Two-electron density-matrix bounds for malononitrile (C₃H₂N₂), (12e, 10o)

The model geometry is C2v, with these bond lengths in Å: C1–N1, C3–N2 1.14; C1–C2, C2–C3 1.45; C2–H1, C2–H2 1.10. Angles: N1–C1–C2 180°, C2–C3–N2 180°, C3–C2–C1 110°, H1–C2–C1 109°. H is the Coulomb Hamiltonian of 12 electrons in the 10 natural orbitals of a ¹A₁ CASSCF/cc-pVDZ solution, with 11 inner orbitals (6 a₁, 1 b₁, 4 b₂) kept full. This finite model is defined by its integrals in double precision, and its lower bounds say nothing about the continuum.

Orbitals (C2v labels; main atomic weights):
1 (a₁): nonbonding; N 2s 53%, N 2p 40%
2 (b₂): nonbonding; N 2s 52%, N 2p 39%
3 (a₁): π(C–N); N 2p 50%, C1/C3 2p 49%
4 (a₂): π(C–N); N 2p 52%, C1/C3 2p 48%
5 (b₁): π(C–N); N 2p 54%, C1/C3 2p 45%
6 (b₂): π(C–N); N 2p 55%, C1/C3 2p 44%
7 (a₁): π*(C–N); N 2p 50%, C1/C3 2p 48%
8 (a₂): π*(C–N); C1/C3 2p 52%, N 2p 47%
9 (b₁): π*(C–N); C1/C3 2p 50%, N 2p 46%
10 (b₂): π*(C–N); C1/C3 2p 54%, N 2p 44%

The determinant Φ with occupations |2222220000⟩ lies at −223.6575 hartree. E is H's lowest singlet eigenvalue, in millihartree (mEh) from there, and −E will be called the correlation energy. How closely does each positivity condition bound E, and what does it forbid?

Energy bounds are rounded outwards (lower ones down, upper ones up). The gaps and percentages that follow come from the printed numbers, and are rounded down where marked ≥.

⟨H⟩ is linear in the one- and two-electron density matrices (the moments), so its minimum under conditions that every state obeys is a lower bound, here certified in interval arithmetic. The minimizing moments are called the optimum. With annihilators a, occupations n = a†a and their total N, ⟨B†B⟩ ≥ 0 for any linear combination B of monomials aa (D), a†a† (Q) or a†a (G). For aaa (T1) or a†aa (T2), the three-electron terms cancel in ⟨B†B + BB†⟩ ≥ 0. The moments are spin-invariant, and obey the sum rules ⟨X(N − 12)⟩ = ⟨XS_z⟩ = 0 for X = 1 or a†a. So the 12 electrons form 21 singlet and 45 triplet pairs, and the 8 holes 10 and 18. The 719 distinct moments fill blocks of these sizes.
operators | A₁ | A₂ | B₁ | B₂
D, Q, spin 0 | 18 | 12 | 12 | 13
D, Q, spin 1 | 8 | 12 | 12 | 13
G, spin 0 | 26 | 24 | 24 | 26
G, spin 1 | 26 | 24 | 24 | 26
T1, spin 1/2 | 83 | 82 | 82 | 83
T1, spin 3/2 | 28 | 32 | 32 | 28
T2, spin 1/2 | 252 | 248 | 248 | 252
T2, spin 3/2 | 111 | 114 | 114 | 111

H couples Φ by V = 160 mEh to a function with occupations |2212211001⟩ that lies Δ = 1505 above it, so those two alone reach about Δ/2 − √(V² + Δ²/4) = −17. Full CI (3,540 ¹A₁ functions) gives a state Ψ with the leading weights |2222220000⟩ 0.882, |2212211001⟩ 0.015, |2221120110⟩ 0.015, |2211221100⟩ 0.0057, |2212121010⟩ 0.0056, |2221210101⟩ 0.0056 and occupations 1.992, 1.992, 1.944, 1.942, 1.942, 1.939, 0.066, 0.063, 0.061, 0.059. Ψ proves E ≤ −171.100 and is numerically exact, so a lower bound's gap to that is its own slack. Among cheaper upper bounds, CISD (91 functions) gives −156.0, CISDT (461 functions) gives −156.7 and CISDTQ (1,415 functions) gives −170.42.

In the ladder, Pauli caps each spin orbital at one electron. An eigenvalue is the least value of a condition's mean square over B with coefficients of norm 1, and the last column has those below −10⁻⁵ of the next two conditions, at each optimum.
conditions | E ≥ | gap | gap over −E | seconds | eigenvalues
D | −13613 | 13441.9 | 7856% | 0.2 | Q −5.0, G −30
D+Pauli | −13101 | 12929.9 | 7557% | 0.2 | Q −1.0, G −10
DQ | −2637 | 2465.9 | 1441% | 0.2 | G −3.0, T1 −0.50
DG | −207.4 | 36.3 | 21% | 0.5 | Q −0.052, T1 −0.026
DQG | −178.27 | 7.17 | 4.2% | 0.5 | T1 −0.0064, T2 −0.0091
DQG+T1 | −175.97 | 4.87 | 2.8% | 1.3 | T2 −0.0043
DQG+T2 | −172.602 | 1.502 | 0.88% | 9.7 | –
DQG+T1+T2 | −172.602 | 1.502 | 0.88% | 13 | –

D alone lets orbital 1 [nonbonding] hold 5.71 electrons, and Pauli closes 3.8% of the D gap.

The D+Pauli optimum violates Q, for example on orbitals 1, 2 [nonbonding]. Take B₁ = a†₁↑a†₂↓ and B₂ = a†₁↓a†₂↑.
rounded mean of | Ψ | D+Pauli
B₁†B₁ = (1−n₁↑)(1−n₂↓) = 1 − n₁↑ − n₂↓ + n₁↑n₂↓ | 0.002 | 1.100
B₂†B₂ = (1−n₁↓)(1−n₂↑) = 1 − n₁↓ − n₂↑ + n₁↓n₂↑ | 0.002 | 1.100
B₁†B₂ = a₂↓a₁↑a†₁↓a†₂↑ = a†₁↓a†₂↑a₂↓a₁↑ | −0.002 | 2.099
In the last column the cross term's size exceeds the Cauchy–Schwarz limit √(1.100×1.100) = 1.100. For B = B₁ − B₂, ⟨B†B⟩ = 1.100 + 1.100 − 2×2.099 = −1.998, against 0.008 in Ψ. In all, Q closes 81% of the D+Pauli gap. Imposing this 2×2 block alone gives E ≥ −12539, or 5.4% of the gain from Q. All of Q on these 2 orbitals gives E ≥ −11981, or 11% of that gain.

The DQ optimum violates G, for example on orbitals 3, 6 [π(C–N)] and 8, 9 [π*(C–N)]. Take B₁ = a†₆↑a₉↓ and B₂ = a†₃↑a₈↓.
rounded mean of | Ψ | DQ
B₁†B₁ = (1−n₆↑)n₉↓ = n₉↓ − n₆↑n₉↓ | 0.005 | −0.249
B₂†B₂ = (1−n₃↑)n₈↓ = n₈↓ − n₃↑n₈↓ | 0.005 | −0.250
B₁†B₂ = a†₉↓a₆↑a†₃↑a₈↓ = −a†₃↑a†₉↓a₈↓a₆↑ | −0.004 | −1.248
The last column's −0.250 for B₂ is already impossible, and the cross term makes it worse. For B = B₁ + B₂, ⟨B†B⟩ = −0.249 − 0.250 − 2×1.248 = −2.995, against 0.002 in Ψ. In all, G closes 99.7% of the DQ gap. Imposing this 2×2 block alone gains next to nothing. All of G on these 4 orbitals gains next to nothing.

The DG optimum violates Q, for example on orbitals 5 [π(C–N)] and 8 [π*(C–N)]. Take B₁ = a†₈↑a†₈↓ and B₂ = a†₅↑a†₅↓.
rounded mean of | Ψ | DG
B₁†B₁ = (1−n₈↑)(1−n₈↓) = 1 − n₈↑ − n₈↓ + n₈↑n₈↓ | 0.948 | 0.935
B₂†B₂ = (1−n₅↑)(1−n₅↓) = 1 − n₅↑ − n₅↓ + n₅↑n₅↓ | 0.009 | 0.000
B₁†B₂ = a₈↓a₈↑a†₅↑a†₅↓ = a†₅↑a†₅↓a₈↓a₈↑ | −0.063 | −0.087
In the last column B₂ has a mean square of about zero, which by Cauchy–Schwarz leaves no room for such a cross term. For B = B₁ + 7B₂, ⟨B†B⟩ = 0.935 + 49×0.000 − 14×0.087 = −0.283, against 0.507 in Ψ. In all, Q closes 80% of the DG gap. Imposing this 2×2 block alone gains next to nothing. All of Q on these 2 orbitals gains next to nothing.

The DQG optimum violates T1, for example on orbitals 3, 6 [π(C–N)] and 7, 10 [π*(C–N)]. Take B₁ = a₇↑a₆↑a₃↓, B₂ = a₇↑a₆↓a₃↑ and B₃ = a₁₀↑a₆↓a₆↑ (braces are anticommutators).
rounded mean of | Ψ | DQG
{B₁†, B₁} = n₃↓n₆↑n₇↑ + (1−n₃↓)(1−n₆↑)(1−n₇↑) = 1 − n₃↓ − n₆↑ − n₇↑ + n₃↓n₆↑ + n₃↓n₇↑ + n₆↑n₇↑ | 0.0173 | 0.0157
{B₂†, B₂} = n₃↑n₆↓n₇↑ + (1−n₃↑)(1−n₆↓)(1−n₇↑) | 0.0161 | 0.0156
{B₃†, B₃} = n₆↑n₆↓n₁₀↑ + (1−n₆↑)(1−n₆↓)(1−n₁₀↑) | 0.0151 | 0.0136
{B₁†, B₂} = [n₇↑ + (1−n₇↑)]a†₃↓a†₆↑a₆↓a₃↑ = a†₃↓a†₆↑a₆↓a₃↑ | −0.0085 | −0.0056
{B₁†, B₃} = −[n₆↑ + (1−n₆↑)]a†₃↓a†₇↑a₁₀↑a₆↓ = −a†₃↓a†₇↑a₁₀↑a₆↓ | −0.0088 | −0.0124
{B₂†, B₃} = [n₆↓ + (1−n₆↓)]a†₃↑a†₇↑a₁₀↑a₆↑ = a†₃↑a†₇↑a₁₀↑a₆↑ | 0.0129 | 0.0131
For B = B₁ − B₂ + 2B₃, the last column gives ⟨B†B + BB†⟩ = 0.0157 + 0.0156 + 4×0.0136 + 2×0.0056 − 4×0.0124 − 4×0.0131 = −0.0051, against 0.0240 in Ψ. In all, T1 closes 32% of the DQG gap. Imposing this 3×3 block alone gains next to nothing. All of T1 on these 4 orbitals gains next to nothing.

The DQG optimum violates T2, for example on orbitals 3, 6 [π(C–N)] and 7, 10 [π*(C–N)]. Take B₁ = a†₇↓a₇↑a₃↑, B₂ = a†₇↓a₁₀↑a₆↑ and B₃ = a†₁₀↓a₁₀↑a₃↑.
rounded mean of | Ψ | DQG
{B₁†, B₁} = n₃↑n₇↑(1−n₇↓) + (1−n₃↑)(1−n₇↑)n₇↓ = n₇↓ + n₃↑n₇↑ − n₃↑n₇↓ − n₇↑n₇↓ | 0.0155 | 0.0146
{B₂†, B₂} = n₆↑(1−n₇↓)n₁₀↑ + (1−n₆↑)n₇↓(1−n₁₀↑) | 0.0147 | 0.0144
{B₃†, B₃} = n₃↑n₁₀↑(1−n₁₀↓) + (1−n₃↑)(1−n₁₀↑)n₁₀↓ | 0.0164 | 0.0129
{B₁†, B₂} = [(1−n₇↓) + n₇↓]a†₃↑a†₇↑a₁₀↑a₆↑ = a†₃↑a†₇↑a₁₀↑a₆↑ | 0.0129 | 0.0131
{B₁†, B₃} = [n₃↑ + (1−n₃↑)]a†₇↑a†₁₀↓a₁₀↑a₇↓ = a†₇↑a†₁₀↓a₁₀↑a₇↓ | −0.0094 | −0.0067
{B₂†, B₃} = −[n₁₀↑ + (1−n₁₀↑)]a†₆↑a†₁₀↓a₇↓a₃↑ = −a†₆↑a†₁₀↓a₇↓a₃↑ | −0.0088 | −0.0124
For B = B₁ − 2B₂ − B₃, the last column gives ⟨B†B + BB†⟩ = 0.0146 + 4×0.0144 + 0.0129 − 4×0.0131 + 2×0.0067 − 4×0.0124 = −0.0035, against 0.0227 in Ψ. In all, T2 closes 79% of the DQG gap. Imposing this 3×3 block alone gains next to nothing. All of T2 on these 4 orbitals gives E ≥ −178.25, or 0.4% of the gain from T2.

The DQG+T1 optimum violates T2, for example on orbitals 1, 2 [nonbonding] and 3 [π(C–N)]. Take B₁ = a†₂↓a₃↑a₁↑ and B₂ = a†₁↓a₃↑a₂↑.
rounded mean of | Ψ | DQG+T1
{B₁†, B₁} = n₁↑(1−n₂↓)n₃↑ + (1−n₁↑)n₂↓(1−n₃↑) = n₂↓ − n₁↑n₂↓ + n₁↑n₃↑ − n₂↓n₃↑ | 0.00198 | 0.00245
{B₂†, B₂} = (1−n₁↓)n₂↑n₃↑ + n₁↓(1−n₂↑)(1−n₃↑) | 0.00194 | 0.00135
{B₁†, B₂} = −[n₃↑ + (1−n₃↑)]a†₁↑a†₁↓a₂↓a₂↑ = −a†₁↑a†₁↓a₂↓a₂↑ | −0.00194 | −0.00203
In the last column the cross term's size exceeds the Cauchy–Schwarz limit √(0.00245×0.00135) = 0.00182. For B = B₁ + B₂, ⟨B†B + BB†⟩ = 0.00245 + 0.00135 − 2×0.00203 = −0.00026, against 0.00004 in Ψ. In all, T2 closes 69% of the DQG+T1 gap. Imposing this 2×2 block alone gains next to nothing. All of T2 on these 3 orbitals gains next to nothing.

The optima's moments, here and above, are uncertified. In this selection, n with no arrow counts both spins, and S is an orbital's spin.
rounded mean of | Ψ | DQG+T1+T2 | DQG+T1 | DQG | DQ
n₁ | 1.992 | 1.992 | 1.992 | 1.990 | 2.000
n₂ | 1.992 | 1.992 | 1.992 | 1.990 | 1.999
n₃ | 1.944 | 1.942 | 1.940 | 1.939 | 1.000
n₄, n₅ | 1.942 | 1.940 | 1.938 | 1.937 | 1.000
n₆ | 1.939 | 1.938 | 1.935 | 1.934 | 1.000
n₇ | 0.066 | 0.068 | 0.072 | 0.075 | 1.000
n₈ | 0.063 | 0.065 | 0.067 | 0.069 | 1.000
n₉ | 0.061 | 0.063 | 0.065 | 0.066 | 1.000
n₁₀ | 0.059 | 0.061 | 0.062 | 0.063 | 1.000
a†₇↑a†₇↓a₆↓a₆↑ | −0.069 | −0.069 | −0.073 | −0.092 | 0.000
a†₇↑a†₇↓a₃↓a₃↑ | −0.067 | −0.068 | −0.066 | −0.057 | 0.000
a†₈↑a†₈↓a₄↓a₄↑ | −0.066 | −0.067 | −0.069 | −0.060 | 0.000
S₇·S₁₀ | −0.014 | −0.014 | −0.011 | −0.010 | 0.000
S₃·S₆ | −0.013 | −0.013 | −0.011 | −0.008 | 0.000

So −172.602 ≤ E ≤ −171.100. CISD provably holds at least 156.0/178.27 ≥ 87.5% of the correlation energy by DQG, and 156.0/172.602 ≥ 90.3% by DQG+T1+T2.